Spin conditions in density-matrix bounds: chlorocarbene (HCCl), (6e, 6o)

The model geometry, chosen for the triplet, is Cs, with these bond lengths in Å: C–Cl 1.66; C–H 1.09. Angle: H–C–Cl 127°. H is the Coulomb Hamiltonian of 6 electrons in the 6 natural orbitals of a CASSCF/def2-SVP solution, averaged equally over ³A″ and ¹A′, with 9 inner orbitals (7 a′, 2 a″) kept full. This finite model is defined by its integrals in double precision, and its lower bounds say nothing about the continuum.

Orbitals (Cs labels; main atomic weights):
1 (a′): σ(C–Cl, C–H); C 2s 44%, H 1s 33%
2 (a′): σ(C–Cl); Cl 3p 49%, C 2p 38%
3 (a′): on C; C 2p 69%, C 2s 22%
4 (a″): C 2pπ
5 (a′): σ*(C–Cl, C–H); C 2s 26%, Cl 3p 24%, C 2p 22%
6 (a′): σ*(C–Cl, C–H); C 2p 43%, H 1s 35%

The determinant Φ with occupations |221100⟩ and unpaired spins up lies at −497.6575 hartree. E is H's lowest triplet eigenvalue, in millihartree (mEh) from there, and −E will be called the correlation energy. How much does each way of imposing the spin tighten the lower bound, and can the bounds order the triplet and the singlet of this H?

Energy bounds are rounded outwards (lower ones down, upper ones up). The gaps and percentages that follow come from the printed numbers.

⟨H⟩ is linear in the one- and two-electron density matrices (the moments), so its minimum under conditions that every state obeys is a lower bound, here certified in interval arithmetic. The minimizing moments are called the optimum. With annihilators a, occupations n = a†a and their total N, ⟨B†B⟩ ≥ 0 for any linear combination B of monomials aa (D), a†a† (Q) or a†a (G). For aaa (T1) or a†aa (T2), the three-electron terms cancel in ⟨B†B + BB†⟩ ≥ 0. T2′ is ⟨B†B + CC†⟩ ≥ 0, where C is of type a†aa and B adds single annihilators to it.

Full CI (99 ³A″ functions) gives a state Ψ with the leading weights |221100⟩ 0.976, |111111⟩ 0.0037, |201120⟩ 0.0028, |121110⟩ 0.0026, |201102⟩ 0.0024, |021120⟩ 0.0024 and occupations 1.981, 1.978, 0.999, 1.000, 0.024, 0.018. Ψ proves E ≤ −36.683 and is numerically exact, so a lower bound's gap to that is its own slack. The lowest singlet (¹A′, led by |222000⟩ 0.922, |220200⟩ 0.054) is at most −12.795, the lowest quintet (⁵A″, led by |211110⟩ 0.823, |211101⟩ 0.144) is at most 503.2 and the lowest septet (⁷A″, led by |111111⟩ 1.00) is at most 1239.8.

With only ⟨X(N − 6)⟩ = 0, for X = 1 or a†a, every spin is admitted. ⟨X(S_z − 1)⟩ = 0 admits every S ≥ 1. ⟨S²⟩ = 2 on spin-averaged moments admits mixtures, such as 2/3 singlet and 1/3 quintet (2/3×0 + 1/3×6 = 2). Those trial states give 2/3×(−12.795) + 1/3×503.2 ≈ 159.2, which is above E, so this mixture does no harm. One can also fix ⟨S²⟩ together with any S_z of the triplet. In the top component, S_z = 1, which is Ψ's and has 4 ↑ and 2 ↓ electrons, ⟨S₋S₊⟩ = 2 − 1×2 = 0, so ⟨XS₊⟩ = 0 as well.

Lower bounds on E, with gaps over the correlation energy (– was not run):
imposed | moments | DQG | DQG+T1 | DQG+T1+T2′ | seconds | ⟨S²⟩ at DQG
no spin | 237 | −48.85 (33%) | −39.73 (8.3%) | −36.901 (0.59%) | 0.06/0.1/0.6 | 1.92
S², averaged | 237 | −48.56 (32%) | −38.319 (4.5%) | −36.899 (0.59%) | 0.05/0.1/0.5 | 2.00
S_z = 1 alone | 578 | −38.73 (5.6%) | −36.811 (0.35%) | – | 0.2/0.5 | 2.00
S², S_z = 0 | 578 | −47.08 (28%) | −37.924 (3.4%) | – | 0.3/0.5 | 2.00
S², S_z = 1, S₊ | 578 | −38.630 (5.3%) | −36.806 (0.34%) | −36.690 (0.019%) | 0.4/0.6/2.7 | 2.00

The top component closes 84% of the averaged DQG gap. In a true triplet, the projection theorem gives that component's n↑, n↓ = n/2 ± 1/2 ⟨s·S⟩ for an orbital with occupation n and spin s. At the DQG optima (uncertified):
orbital | n↑, n↓ in Ψ | top component | averaged n | averaged ⟨s·S⟩ | implied n↑, n↓
1 | 0.992, 0.988 | 0.992, 0.988 | 1.974 | −0.001 | 0.987, 0.988
2 | 0.989, 0.988 | 0.989, 0.986 | 1.971 | 0.004 | 0.988, 0.984
3 | 0.998, 0.002 | 0.997, 0.004 | 1.004 | 0.995 | 1.000, 0.005
4 | 0.998, 0.002 | 0.997, 0.003 | 0.996 | 0.999 | 0.998, −0.002
5 | 0.013, 0.011 | 0.014, 0.011 | 0.029 | −0.002 | 0.014, 0.016
6 | 0.010, 0.008 | 0.011, 0.009 | 0.025 | 0.005 | 0.015, 0.010
No triplet has n₄↓ = −0.002.

Even in the top component, the DQG optimum violates T1, for example on orbitals 1 [σ(C–Cl, C–H)], 2 [σ(C–Cl)], 3 [on C] and 5, 6 [σ*(C–Cl, C–H)]. Take B₁ = a₆↑a₅↑a₃↓, B₂ = a₆↑a₁↓a₁↑ and B₃ = a₅↑a₂↑a₁↓ (braces are anticommutators).
rounded mean of | Ψ | DQG
{B₁†, B₁} = n₃↓n₅↑n₆↑ + (1−n₃↓)(1−n₅↑)(1−n₆↑) = 1 − n₃↓ − n₅↑ − n₆↑ + n₃↓n₅↑ + n₃↓n₆↑ + n₅↑n₆↑ | 0.97743 | 0.97962
{B₂†, B₂} = n₁↑n₁↓n₆↑ + (1−n₁↑)(1−n₁↓)(1−n₆↑) | 0.00742 | 0.00669
{B₃†, B₃} = n₁↓n₂↑n₅↑ + (1−n₁↓)(1−n₂↑)(1−n₅↑) | 0.00438 | 0.00382
{B₁†, B₂} = [n₆↑ + (1−n₆↑)]a†₃↓a†₅↑a₁↓a₁↑ = a†₃↓a†₅↑a₁↓a₁↑ | 0.00074 | 0.01728
{B₁†, B₃} = −[n₅↑ + (1−n₅↑)]a†₃↓a†₆↑a₂↑a₁↓ = −a†₃↓a†₆↑a₂↑a₁↓ | 0.01934 | 0.03286
{B₂†, B₃} = −[n₁↓ + (1−n₁↓)]a†₁↑a†₆↑a₅↑a₂↑ = −a†₁↑a†₆↑a₅↑a₂↑ | −0.00445 | −0.00421
For B = B₁ − 11B₂ − 16B₃, the last column gives ⟨B†B + BB†⟩ = 0.97962 + 121×0.00669 + 256×0.00382 − 22×0.01728 − 32×0.03286 − 352×0.00421 = −0.14657, against 0.79497 in Ψ. Alone, this 3×3 block gives E ≥ −38.608, closing 1.1% of the gap.

There too, the DQG optimum violates T2, for example on orbitals 1 [σ(C–Cl, C–H)], 4 [C 2pπ] and 5, 6 [σ*(C–Cl, C–H)]. Take B₁ = a†₄↑a₆↓a₁↑ and B₂ = a†₄↓a₆↓a₅↓.
rounded mean of | Ψ | DQG
{B₁†, B₁} = n₁↑(1−n₄↑)n₆↓ + (1−n₁↑)n₄↑(1−n₆↓) = n₄↑ − n₁↑n₄↑ + n₁↑n₆↓ − n₄↑n₆↓ | 0.00435 | 0.00494
{B₂†, B₂} = (1−n₄↓)n₅↓n₆↓ + n₄↓(1−n₅↓)(1−n₆↓) | 0.00272 | 0.00167
{B₁†, B₂} = [n₆↓ + (1−n₆↓)]a†₁↑a†₄↓a₅↓a₄↑ = a†₁↑a†₄↓a₅↓a₄↑ | −0.00288 | −0.00307
In the last column the cross term's size exceeds the Cauchy–Schwarz limit √(0.00494×0.00167) = 0.00287. For B = B₁ + 2B₂, ⟨B†B + BB†⟩ = 0.00494 + 4×0.00167 − 4×0.00307 = −0.00066, against 0.00371 in Ψ. Alone, this 2×2 block gains next to nothing.

With averaged moments, the DQG optimum violates T1, for example on orbitals 2 [σ(C–Cl)], 4 [C 2pπ] and 6 [σ*(C–Cl, C–H)]. Take B₁ = a₆↑a₄↑a₂↓ and B₂ = a₆↑a₄↓a₂↑.
rounded mean of | averaged Ψ | DQG
{B₁†, B₁} = n₂↓n₄↑n₆↑ + (1−n₂↓)(1−n₄↑)(1−n₆↑) = 1 − n₂↓ − n₄↑ − n₆↑ + n₂↓n₄↑ + n₂↓n₆↑ + n₄↑n₆↑ | 0.0057 | 0.0051
{B₂†, B₂} = n₂↑n₄↓n₆↑ + (1−n₂↑)(1−n₄↓)(1−n₆↑) | 0.0047 | −0.0006
{B₁†, B₂} = [n₆↑ + (1−n₆↑)]a†₂↓a†₄↑a₄↓a₂↑ = a†₂↓a†₄↑a₄↓a₂↑ | −0.0004 | 0.0035
The last column's −0.0006 for B₂ is already impossible, and the cross term makes it worse. For B = B₁ − 2B₂, ⟨B†B + BB†⟩ = 0.0051 − 4×0.0006 − 4×0.0035 = −0.0113, against 0.0261 in the averaged Ψ.

The singlet is bounded with averaged moments and ⟨S²⟩ = 0. With the top component's bounds and the two trial energies, that encloses its height above the triplet.
conditions | singlet ≥ | at least | at most
DQG | −20.62 | −20.62 − (−36.683) = 16.063 | −12.795 − (−38.630) = 25.835
DQG+T1 | −14.774 | −14.774 − (−36.683) = 21.909 | −12.795 − (−36.806) = 24.011
DQG+T1+T2′ | −12.856 | −12.856 − (−36.683) = 23.827 | −12.795 − (−36.690) = 23.895
DQG proves that the triplet is the lower of the two in these orbitals, and the last rung pins the splitting to a width of 0.068, or 0.28% of the trial energies' difference.